Band bottom of a square array of antidots with plane group p4mm

A particle in the infinite continuum has H = −∇²/(4π²) + V. The cell is spanned by perpendicular vectors of length 1. With centres in fractional coordinates, V = 0.2 in a square of side 0.48 (parallel to the axes) centred at (1/2, 1/2); and V = 0 elsewhere. Bound its least energy E₀.

Bounds are rounded outwards (lower ones down, upper ones up), and each term in a sum's upper bound is rounded up. Percentage widths come from the printed numbers.

The squares fill f = 0.48² ≈ 0.2304 of the cell. So ⟨V⟩ ≈ 0.046080, its variance is σ² ≈ 0.007093, and 0 ≤ E₀ ≤ 0.04608. Wave vectors are listed in the reciprocal basis, so exp(2πi G·r) is periodic for integers G = (h, j), and |G|² = h² + j². The ground state is periodic, and every wave but the constant has kinetic energy t = |G|² ≥ 1. Temple's bound is ⟨V⟩ − σ²/(1 − ⟨V⟩) ≥ 0.03864. Capping all those t at 1 lowers H to 1 + V minus the projector on the constant. So E is a lower bound if 1 + V − E is positive, with harmonic mean at least 1. At E = 0.03971 that mean is 1/(0.2304/1.16029 + 0.7696/0.96029) ≈ 1.000004.

The Fourier coefficients are V(G) = V f F S, where F is the product of sin x/x at x = π × side × each Cartesian component of G, and S is the mean of exp(−2πi G·r) over the centres. Let w sum |V(G)|² over a set of equivalent G, so that by Parseval the w total σ². Off the constant, H ≥ t, so by the Schur complement any E below 1 with Σ w/(t − E) ≤ ⟨V⟩ − E is a lower bound. Try E = 0.04121, with F and w calculated from unrounded values:

G | count | t | F | S | w | w/(t − 0.04121) ≤
(1, 0) | 4 | 1 | 0.662 | −1 | 0.0037204 | 0.003881
(1, 1) | 4 | 2 | 0.438 | 1 | 0.0016296 | 0.000832
(2, 0) | 4 | 4 | 0.042 | 1 | 1.47×10⁻⁵ | 0.000004
(2, 1) | 8 | 5 | 0.028 | −1 | 1.29×10⁻⁵ | 0.000003
(2, 2) | 4 | 8 | 0.002 | 1 | 2.53×10⁻⁸ | 0.000001
(3, 0) | 4 | 9 | −0.217 | −1 | 0.0004004 | 0.000045
(3, 1) | 8 | 10 | −0.144 | 1 | 0.000351 | 0.000036
(3, 2) | 8 | 13 | −0.009 | −1 | 1.38×10⁻⁶ | 0.000001

The remaining 0.000963, or 14% of σ², has t ≥ 16 and adds at most 0.000061. The total, 0.004864, is under ⟨V⟩ − E ≥ 0.004869, so E₀ ≥ 0.04121, which beats 0.03971.

Now keep all waves below t = Λ, and write [g] for a function's matrix in them. Schur's bound subtracts ([V²] − [V]²)/(Λ − E) from [V]. Capping the kinetic energy at Λ replaces [V] by [1/(Λ + V − E)]⁻¹ − Λ + E, since a positive g is at least [1/g]⁻¹. Either way, E is a lower bound if t plus that matrix has no eigenvalue below E.

waves | Λ | Ritz (upper) | Schur | capped | width/(⟨V⟩ − E₀) | time
1 | 1 | 0.0461 | 0.0387 | 0.0397 | 148% | 4 ms
9 | 4 | 0.04186 | 0.04145 | 0.04146 | 9.3% | 5 ms
21 | 8 | 0.04186 | 0.04165 | 0.04165 | 4.9% | 6 ms
69 | 25 | 0.041778 | 0.041744 | 0.041744 | 0.79% | 15 ms
193 | 64 | 0.0417651 | 0.0417580 | 0.0417580 | 0.16% | 59 ms
593 | 193 | 0.0417632 | 0.0417617 | 0.0417617 | 0.035% | 0.6 s

So 0.0417617 ≤ E₀ ≤ 0.0417632. From 69 waves on, the width falls about as Λ^−1.5. The Ritz state has kinetic energy 0.0040, and 19% of its weight in the squares, which fill 23%.

Second-order perturbation theory has Σw/t ≈ 0.003720 + 0.000815 + 0.000004 + 0.000003 + 3×10⁻⁹ + 0.000044 + 0.000035 + 1×10⁻⁷, plus at most 0.000061. Its energy, in [0.04139, 0.04146], is provably too low.

At other strengths:

V scaled by | ⟨V⟩ | capped, one wave | E₀ from 193 waves
−1 | −0.04608 | −0.05397 | [−0.051061, −0.051052]
0.25 | 0.01152 | 0.01108 | [0.011234, 0.011236]
1 | 0.04608 | 0.03971 | [0.0417580, 0.0417651]
4 | 0.18432 | 0.10900 | [0.128422, 0.128508]